Saturation field of competing exchange on the Kekulé honeycomb lattice, J = (0.8, −1)

Spins 1/2 sit on the infinite Kekulé honeycomb lattice. Its 2D cell has six sites (A1 to A6), and A6(0,−1) is A6 shifted by (0,−1) cells. Each cell's nine bonds form two symmetry classes:
class 1, J₁ = 0.8: A1–A2, A1–A4, A2–A3, A3–A6, A4–A5, A5–A6 (making hexagons)
class 2, J₂ = −1: A1–A6(0,−1), A2–A5(1,−1), A3–A4(1,0) (making dimers)
H = Σ J Sᵢ·Sⱼ − h Σ Sᶻᵢ counts each bond once, with ħ = 1. Bound h*, the least h at which the fully polarized state is a ground state.

Bounds are rounded outwards (lower ones down, upper ones up), and a tiny safety margin can shift even round values. Gaps come from the printed bounds.

Let p₁, p₂ average the singlet projector Π = 1/4 − S·S by class, and n average ν = 1/2 − Sᶻ. A cell's energy exceeds the polarized state's by −4.8 p₁ + 3p₂ + 6hn. Since 0 ≤ Πᵢⱼ ≤ νᵢ + νⱼ, and the antiferromagnetic couplings sum to 1.6 at A1, h* ≤ 1.6.

Give a magnon, or one flipped spin, the amplitudes u = 2, −2, 1, −1, 2, −2 on A1, A2, A3, A4, A5, A6, changing sign with each step along the second axis. A bond's Π is then (Δu)²/2, and by class Σ(Δu)² is 4 × 3² + 2 × 4² = 68 and 4. So h* ≥ (0.8 × 68 − 4)/(2 × 18) = 7/5 = 1.4.

This optimized state lies below the polarized one for h under its entry, by interval arithmetic.
state | h* ≥
one magnon, with Bloch phases (120°, −120°) per cell | 1.435
A search for compact bound states of two, three or four magnons found none that beats one magnon.

Spread the coefficients of −4.8 p₁ + 3p₂ + 6hn over a cluster to make an operator W, perhaps with added terms whose weights cancel over equivalent places. If W ≥ 0, then summing its symmetry copies shows that no state lies below the polarized one, so h* ≤ h. Here are two of 18 clusters tried with tuned weights, each the best trade-off of bound and simplicity in its size range:
I, a class-2 bond with one of its four neighbours: A1, A6(0,−1), A4
II, a hexagon: A1, A4, A3(−1,0), A2(−1,0), A5(0,−1), A6(0,−1)
The table has the best h at which a search by Newton's method certified each, to 0.001, with the number of free weights in brackets.
cluster | sites | equal weights | tuned weights | added pair terms | added three-site terms | gap relative to 1.435 | seconds
I | 3 | 2.154 | 1.601 (2) | none free | not run | 12% | 0.1
II | 6 | 1.436 | none free | none free | none free | 0.070% | 0.1

At h = 1.44, number the sites of II from 1 to 6 and share out these weights evenly:
Π, class 1, total −4.8: −4.8 over 1–2, 3–4, 5–6
Π, class 2, total 3: 3 over 1–6, 2–3, 4–5
ν, total 8.64: 8.64 over 1, 2, 3, 4, 5, 6
With 1 to 6 flipped spins, W's lowest levels are 0.0042, 0.073, 0.13, 3.0, 5.8, 8.6. Interval Cholesky factorization proves W ≥ 0.0042 outside the polarized state, where it vanishes, so h* ≤ 1.44. The table's 1.436 comes from a separate certificate at that h, with equal weights.

The best upper bound is the table's entry for II with equal weights, whose certificate isn't printed. So 1.435 ≤ h* ≤ 1.436. The two sides are only 0.001 apart.